Quantum Max Cut on a graph with 10 vertices and 20 edges

On 10 qubits, hᵢⱼ = (1 − SWAPᵢⱼ)/2 projects on a singlet. Bound the top eigenvalue λ of Σ hᵢⱼ over the 20 edges 1–2, 1–4, 1–6, 2–3, 2–10, 3–4, 3–8, 4–5, 5–6, 5–7, 5–8, 5–9, 6–7, 6–9, 6–10, 7–8, 7–10, 8–9, 8–10, 9–10.

Bounds are rounded outwards (lower ones down, upper ones up). Percentages come from the printed bounds, and the share of λ that the matching achieves is rounded down.

Any state's score bounds λ from below. A maximum cut, {1,3,5,7,9,10} | {2,4,6,8}, misses 5–7, 5–9, 7–10, 9–10, and scores 16/2 as a product state. Singlets on the matching 1–4, 2–10, 3–8, 5–9, 6–7 leave 1/4 on the other edges, and score 5 + 15/4 = 8.75.

From above, a star of d edges has Σh ≤ (d+1)/2, so the positive parts of 2⟨h⟩ − 1 form a fractional matching. Its dual, yᵢ + yⱼ ≥ 1 with y = 1/2 on every vertex, gives λ ≤ (20 + 5)/2 = 12.5.

Squares of Hermitian operators are nonnegative, and expand by h² = h and {hᵢⱼ, hᵢₖ} = (hᵢⱼ + hᵢₖ − hⱼₖ)/2. Images are under the 16 symmetries generated by (1 3)(6 8), (7 9) and (1 2 3 4)(5 6 10 8).
  (9 − 4(h₁,₂ + h₁,₄) − 5h₁,₆)² = 81 − 38(h₁,₂ + h₁,₄) − 45h₁,₆ − 8h₂,₄ − 10(h₂,₆ + h₄,₆), weight 4, 4 images
  (9 − 3(h₁,₆ + h₅,₆ + h₆,₁₀) − 4(h₆,₇ + h₆,₉))² = 81 − 24(h₁,₆ + h₅,₆ + h₆,₁₀) − 30(h₆,₇ + h₆,₉) − 4.5(h₁,₅ + h₁,₁₀ + h₅,₁₀) − 6(h₁,₇ + h₁,₉ + h₅,₇ + h₅,₉ + h₇,₁₀ + h₉,₁₀) − 8h₇,₉, weight 5, 4 images
  (2 − (h₅,₇ + h₆,₇ + h₇,₈ + h₇,₁₀))² = 4 − 1.5(h₅,₇ + h₆,₇ + h₇,₈ + h₇,₁₀) − 0.5(h₅,₆ + h₅,₈ + h₅,₁₀ + h₆,₈ + h₆,₁₀ + h₈,₁₀), weight 62, 2 images
The weighted sum is ≥ 0, with constant 4×4×81 + 4×5×81 + 2×62×4 = 3412. Dropping non-edges, each coefficient of −h should reach 303:
  1–2, 1–4, 2–3, 3–4: 2×4×38 = 304
  1–6, 2–10, 3–8, 4–5: 4×45 + 5×24 = 300, short by 3 each
  5–6, 5–8, 6–10, 8–10: 2×5×24 + 2×62×0.5 = 302, short by 1 each
  8 edges like 5–7: 2×5×6 + 5×30 + 62×1.5 = 303
Since h ≤ 1, λ ≤ (3412 + 16)/303 < 11.3136.

Diagonalization certifies 10.61101 ≤ λ ≤ 10.61102. Measured from the lower end, the stars are 18% off and these squares 6.6%. At level k of a hierarchy, a semidefinite program finds the best sum of squares of degree-k polynomials in Paulis or swaps:
  Pauli level 1 (10 moments): λ ≤ 15.2390, 44% off
  swap level 1 (88 moments): λ ≤ 10.7487, 1.3% off
  Pauli level 2 (88 moments, 0.1 s): λ ≤ 10.6602, 0.46% off
  swap level 1 plus products of two edges (324 moments, 0.6 s): λ ≤ 10.61102, <0.001% off

Uncertified ⟨h⟩ at swap level 1 (in brackets, the top eigenstate), for one edge of each symmetry class: 0.66 (0.68) on 1–2, 0.62 (0.54) on 1–6, 0.41 (0.43) on 5–6, 0.50 (0.50) on 5–7. The relaxation puts 12.046 on the 36 pairs within {1…8,10}, where a total spin ≥ 1/2 allows (9 − 1)(9 + 3)/8 = 12. That constraint with its symmetry images gives 10.7397, closing 7% of the gap.

Total spin 5 scores 0. For each lower total spin S, the top eigenvalue, and its bound from swap level 1 with ⟨hS²⟩ = S(S+1)⟨h⟩ imposed:
  S = 4, irrep [9,1], dimension 10 − 1 = 9: x/2 ≈ 3.707, where x² − 12x + 34 = 0; bound 3.711
  S = 3, irrep [8,2], dimension 45 − 10 = 35: 6.644; bound 6.754
  S = 2, irrep [7,3], dimension 120 − 45 = 75: 8.769; bound 8.952
  S = 1, irrep [6,4], dimension 210 − 120 = 90: 10.119; bound 10.302
  S = 0, irrep [5,5], dimension 252 − 210 = 42: x/2 ≈ 10.611, where x⁴ − 60x³ + 1308x² − 12248x + 41472 = 0; bound 10.732
Only S = 0 has a bound reaching λ.

By the printed squares alone, the matching achieves 8.75/11.3136 ≥ 77.3% of λ.